Slowest relaxation of a stirred mixture of 4 species

N particles react by
2A ⇌ A + D, k = 6 forward, 4 back
2A ⇌ B + D, k = 3 forward, 4 back
2A ⇌ C + D, k = 18 forward, 8 back
2B ⇌ C + D, k = 18 forward, 2 back
B + C ⇌ 2D, k = 3 forward, 1 back
B + D ⇌ 2C, k = 6 forward, 2 back
2C ⇌ 2D, k = 3 forward, 3 back
at rates k·nn′/N, or k·n(n − 1)/N for like reactants. Bound the master equation's least nonzero decay rate Δ, over all compositions, as N → ∞.

All bounds are rounded outwards (lower ones down, upper ones up). The percentage width comes from the printed bounds.

Write dp/dt = −Hp/N. Detailed balance holds at A:B:C:D = 2:1:3:3, so H is similar to a sum of positive terms hᵢⱼ, one for each pair of particles. Two particles: H = [[54,−4,0,0,−4,0,−8,0], [−12,4,0,0,0,0,0,0], [0,0,36,0,0,0,−2,0], [0,0,0,3,0,0,0,−2], [−6,0,0,0,10,−4,0,0], [0,0,0,0,−6,10,0,−6], [−36,0,−36,0,0,0,10,0], [0,0,0,−3,0,−6,0,8]] on AA,AD,BB,BC,BD,CC,CD,DD; and H = 0 on any other pair. So a pair term has norm at most 61.261.

Upper bounds. The fractions obey a′ = −48a² + 4ad + 8bd + 16cd, b′ = 3a² − 36b² − 3bc − 10bd + 2c² + 4cd + d², c′ = 18a² + 18b² − 3bc + 12bd − 10c² − 10cd + 7d², d′ = 27a² − 4ad + 18b² + 6bc − 10bd + 8c² − 10cd − 8d². Near an equilibrium, linear observables are eigenfunctions up to an error of order 1/√N, so each nonzero eigenvalue x of the linearized dynamics is at least Δ. Its matrix is minus the Jacobian. For example, by composition A:B:C:D,
2:1:3:3 has [[180,−24,−48,−64], [−12,111,−21,−8], [−72,−63,93,−24], [−96,−24,−24,96]]/9, x(9x³ − 480x² + 7992x − 42112) = 0, so Δ ≤ 11.493.

Lower bounds. H² sums products of pair terms that coincide (≥ 0), share one particle (T) or are disjoint (R ≥ 0). If T + tR ≥ κH for n particles and some fixed t, averaging over the n-subsets of N particles gives T + tR(n − 3)/(N − 3) ≥ κH(N − 2)/(n − 2). For large N the left side is at most H², so Δ ≥ κ/(n − 2).

Lower bounds on Δ as n grows. Knabe's version uses only the n-particle gap ε and the pair term's norm, and the other columns are κ/(n − 2):
n | largest matrix | gap ε of H ≥ | Knabe (ε − 61.261)/(n − 2) | t = 0 | t = 1 | t = 100 | seconds
3 | 20 | 2.242 | none | fails (≈ −7.9) | fails (≈ −7.9) | fails (≈ −7.9) | 0.02
4 | 35 | 9.157 | none | fails (≈ −3.9) | fails (≈ −1.0) | 4.29 | 0.03
5 | 56 | 16.06 | none | fails (≈ −1.4) | 2.57 | 11.35 | 0.03
7 | 120 | 34.05 | none | 1.30 | 5.34 | 11.440 | 0.07
10 | 286 | 73.53 | 1.53 | 2.13 | 8.36 | 11.464 | 0.3

So 11.464 ≤ Δ ≤ 11.493, a width of 0.25% of the upper bound. A worst state (uncertified) at n = 10, t = 100 has mean composition 20:14:32:34%, against 22:11:33:33% (100% in all before rounding) for the best equilibrium above.